An image state above a dielectric film in a pressing field

A film of thickness d = 50 and permittivity 11/9 lies on a substrate of permittivity 11/3, so v = 0.025/z + 0.12375Σ (−0.05)ⁿ⁻¹/(z + 50n) over n ≥ 1. In atomic units H = −½ d²/dz² + V on the continuum z > 0, with a hard wall at 0 and V = −v + 0.0002z. Enclose E, the second level.

Bounds are rounded outwards (lower ones down, upper ones up), and coefficients so as to raise the parabola. Gaps and percentages come from the printed numbers.

Near 0, v ≈ 0.025/z + 0.002415, and far out v ≈ (1/7)/z − (275/49)/z². Since V ≥ −(1/7)/z, the Coulomb level with one node, n = 2, gives E ≥ −(1/7)²/(2·2²) = −1/392. V is concave in z², so it lies below the parabola 0.001012 + 0.000003167z² that touches at z = 37. Its frequency is ω = √0.000006334, so E ≤ 0.001012 + 3.5ω ≤ 0.009821.

Some values, each from the unrounded v:
z | z·v | V | parabola
1 | 0.0274 | −0.0272 | 0.00102
3 | 0.0318 | −0.0100 | 0.00104
9 | 0.0434 | −0.00302 | 0.00127
20 | 0.0594 | 0.00103 | 0.00228
30 | 0.0700 | 0.00367 | 0.00386
50 | 0.0849 | 0.00830 | 0.00893
90 | 0.102 | 0.0169 | 0.0267
200 | 0.120 | 0.0394 | 0.128

Temple's E ≥ ⟨H⟩ − variance/(ρ − ⟨H⟩) needs a floor ρ under all but two levels. Counting nodes in a staircase below V gives ρ = 0.01266.

Lehmann's and Ritz's bounds from z (1 + (α − 0.025)z)exp(−αz), with a geometric sequence of α chosen afresh in each row. The moments (uncertified) are Ritz's, and the variance is that of the mixture with the highest Temple bound. Gaps are relative to the last ⟨v⟩.
functions | first α | ratio | ⟨z⟩ | ⟨v⟩ | variance | lower | upper | gap/⟨v⟩ | seconds, given the α
2 | 0.089 | 1.2 | 37.5 | 0.00268 | 4.1e-6 | 0.0077 | 0.0089 | 0.45 | 0.01
3 | 0.11 | 1.2 | 35.3 | 0.00264 | 9.5e-7 | 0.00836 | 0.00859 | 0.087 | 0.02
4 | 0.08 | 1.2 | 35.0 | 0.00264 | 5.1e-7 | 0.008462 | 0.008545 | 0.031 | 0.02
6 | 0.1 | 1.2 | 34.4 | 0.00265 | 2.7e-8 | 0.0085105 | 0.0085158 | 0.0020 | 0.02
9 | 0.09 | 1.2 | 34.4 | 0.00265 | 3.1e-9 | 0.00851414 | 0.00851470 | 2.1e-4 | 0.04
13 | 0.06 | 1.2 | 34.4 | 0.00265 | 3.6e-11 | 0.0085146347 | 0.0085146429 | 3.1e-6 | 0.06
18 | 0.05 | 1.2 | 34.4 | 0.00265 | 3.9e-12 | 0.00851464140 | 0.00851464231 | 3.4e-7 | 0.07

So 0.00851464140 ≤ E ≤ 0.00851464231. Half of the variance comes from z < 15 with two functions, and from z < 130 with 18. Relative to ⟨v⟩, the earlier lower bound falls short of the best upper one by 418% (Coulomb).

Some low levels:
level | parabola | lower | upper
1 | 0.003845 | 0.0028932 | 0.0028933
2 | 0.009821 | 0.0085146 | 0.0085147
3 | 0.01435 | 0.0127994 | 0.0128000
4 | 0.01824 | 0.016466 | 0.016485